Young-diagram inequalities for the SU(3) chain of linked squares

For each n ∈ ℤ, the sites aₙ, bₙ, cₙ and dₙ have three states (colours), P swaps two sites, and

H = Σₙ [4 [P(aₙ, bₙ) + P(aₙ, cₙ) + P(bₙ, dₙ) + P(cₙ, dₙ)] + P(dₙ, aₙ₊₁)].

Bound the ground-state energy per cell, e, in exact rationals.

Bounds and percentage ranges are rounded outwards (lower ends down, upper ends up), but values after ≈ are rounded to the nearest. The gap and percentages come from the printed bounds.

Averaged over n, let x = ⟨P(aₙ, bₙ) + P(aₙ, cₙ) + P(bₙ, dₙ) + P(cₙ, dₙ)⟩/4 and y = ⟨P(dₙ, aₙ₊₁)⟩, so that e = 16x + y. A block here is two groups of sites, with one coupling inside each and one between them. The sum P(A) of all swaps in a group equals Σ(column − row) over the boxes of its Young diagram, which has at most three rows and is written by row lengths. The swaps across are P(A; B) = P(A ∪ B) − P(A) − P(B), and α⊗β → γ gives the diagrams of A, B and A ∪ B. A block's lowest level, averaged over its images under the lattice's symmetries, is a linear inequality on the means, and a linear program combines these.

Single bonds give x ≥ −1 and y ≥ −1, so e ≥ −16 − 1 = −17. Such blocks of three gain nothing in x and y alone.

Blocks of four sites:
- P(a₁, d₁; b₁, c₁) is least for [11]⊗[2] → [211], at −2 + 1 − 1 = −2, tied with [2]⊗[11] → [211] and [2]⊗[2] → [22], so x ≥ −1/2 (the last optimum had −1).
Then e = 16x + y ≥ −8 − 1 = −9. An optimal point is x = −1/2, y = −1. Such blocks of five or six gain nothing in x and y alone.

Bring in the uncoupled p = ⟨P(bₙ, cₙ)⟩, q = ⟨P(bₙ, aₙ₊₁) + P(cₙ, aₙ₊₁) + P(dₙ, bₙ₊₁) + P(dₙ, cₙ₊₁)⟩/4, r = ⟨P(bₙ, cₙ₊₁) + P(cₙ, bₙ₊₁)⟩/2 and t = ⟨P(bₙ, bₙ₊₁) + P(cₙ, cₙ₊₁)⟩/2, which must cancel in the end:
- 3P(b₁, c₁, a₂; d₁) − P(b₁, c₁, a₂) is least for [21]⊗[1] → [211], at 3(−2 − 0) − 0 = −6, tied with [3]⊗[1] → [31], so 6x + 3y − p − 2q ≥ −6.
- 4P(b₁, c₁, b₂, c₂; d₁, a₂) + P(b₁, c₁, b₂, c₂) + 7P(d₁, a₂) is least for [211]⊗[11] → [222], at 4(−3 + 2 + 1) + (−2) + 7×(−1) = −9, tied with [22]⊗[2] → [222], [31]⊗[11] → [321] and [4]⊗[11] → [411], so 16x + 7y + 2p + 16q + 2r + 2t ≥ −9.
- 2P(c₁, a₂; d₁) − P(c₁, a₂) is least for [11]⊗[1] → [111], at 2(−3 + 1) − (−1) = −3, tied with [2]⊗[1] → [21], so 2x + 2y − q ≥ −3.
- −2P(b₁, c₁; b₂) + P(b₁, c₁) is least for [11]⊗[1] → [21], at −2(0 + 1) + (−1) = −3, tied with [2]⊗[1] → [3], so p − 2r − 2t ≥ −3.
Then e = (29/2)x + (1/12)(6x + 3y − p − 2q) + (1/36)(16x + 7y + 2p + 16q + 2r + 2t) + (5/18)(2x + 2y − q) + (1/36)(p − 2r − 2t) ≥ −29/4 − 1/2 − 1/4 − 5/6 − 1/12 = −107/12 ≈ −8.9167. An optimal point is x = −1/2, y = −11/12, p = −1/12, q = 1/6, r = 1, t = 11/24.

All two-group blocks of up to six among seven consecutive sites (ordered a₁, b₁, c₁, d₁, a₂, …), with 11 unknowns, stay at −107/12. The uncoupled p, q, r and t were picked with hindsight, by trying subsets of the means in this program's certificate.

From above, take products of antisymmetrized blocks. A swap is −1 inside one, and between blocks its mean is the chance of equal colours. Periods of 1, 2 and 3 cells were searched.
- Single sites, repeated every cell: give colour 1 to a₁, colour 2 to b₁, c₁ and colour 3 to d₁. Then x = 0 and y = 0, so e ≤ 0.
- Pairs, repeated every cell: antisymmetrize a₁b₁ in colours {1, 2} and c₁d₁ in colours {1, 3}. Then x = (−2×1 + 2×1/4)/4 = −3/8 and y = 1/4, so e ≤ −23/4 = −5.75.
- Up to three sites, repeated every three cells: antisymmetrize a₁b₁c₁ in a singlet, d₁a₂b₂ in a singlet, c₂d₂a₃ in a singlet and b₃c₃d₃ in a singlet. Then x = (−6×1 + 6×1/3)/12 = −1/3 and y = (−2×1 + 1/3)/3 = −5/9, so e ≤ −53/9 ≈ −5.8889.

Numerically, weighted clusters of 9 sites certify e ≥ −8.519 (0.4 s for the best cluster tried), and a matrix-product state of bond dimension 32 certifies e ≤ −8.235 (2 s). The gap between the rational bounds −107/12 and −53/9 is 3.03, about 22% of the best upper bound's depth below the infinite-temperature energy of 17/3. By the numerical bounds, the rational lower bound's own error is 13 to 23% of that gap.

The matrix-product state has x = −0.4933, y = −0.3426, p = 1.0000, q = 0.1495, r = 0.4587 and t = 0.4587 (uncertified). Its excess over −107/12, which includes its own error, is the sum of each inequality's slack times its multiplier:

inequality | slack | multiplier | product
x ≥ −1/2 | 0.0067 | 29/2 | 0.0972
6x + 3y − p − 2q ≥ −6 | 0.7134 | 1/12 | 0.0595
16x + 7y + 2p + 16q + 2r + 2t ≥ −9 | 4.9358 | 1/36 | 0.1371
2x + 2y − q ≥ −3 | 1.1787 | 5/18 | 0.3274
p − 2r − 2t ≥ −3 | 2.1652 | 1/36 | 0.0601

These products, from the rounded means, add up to 0.6813.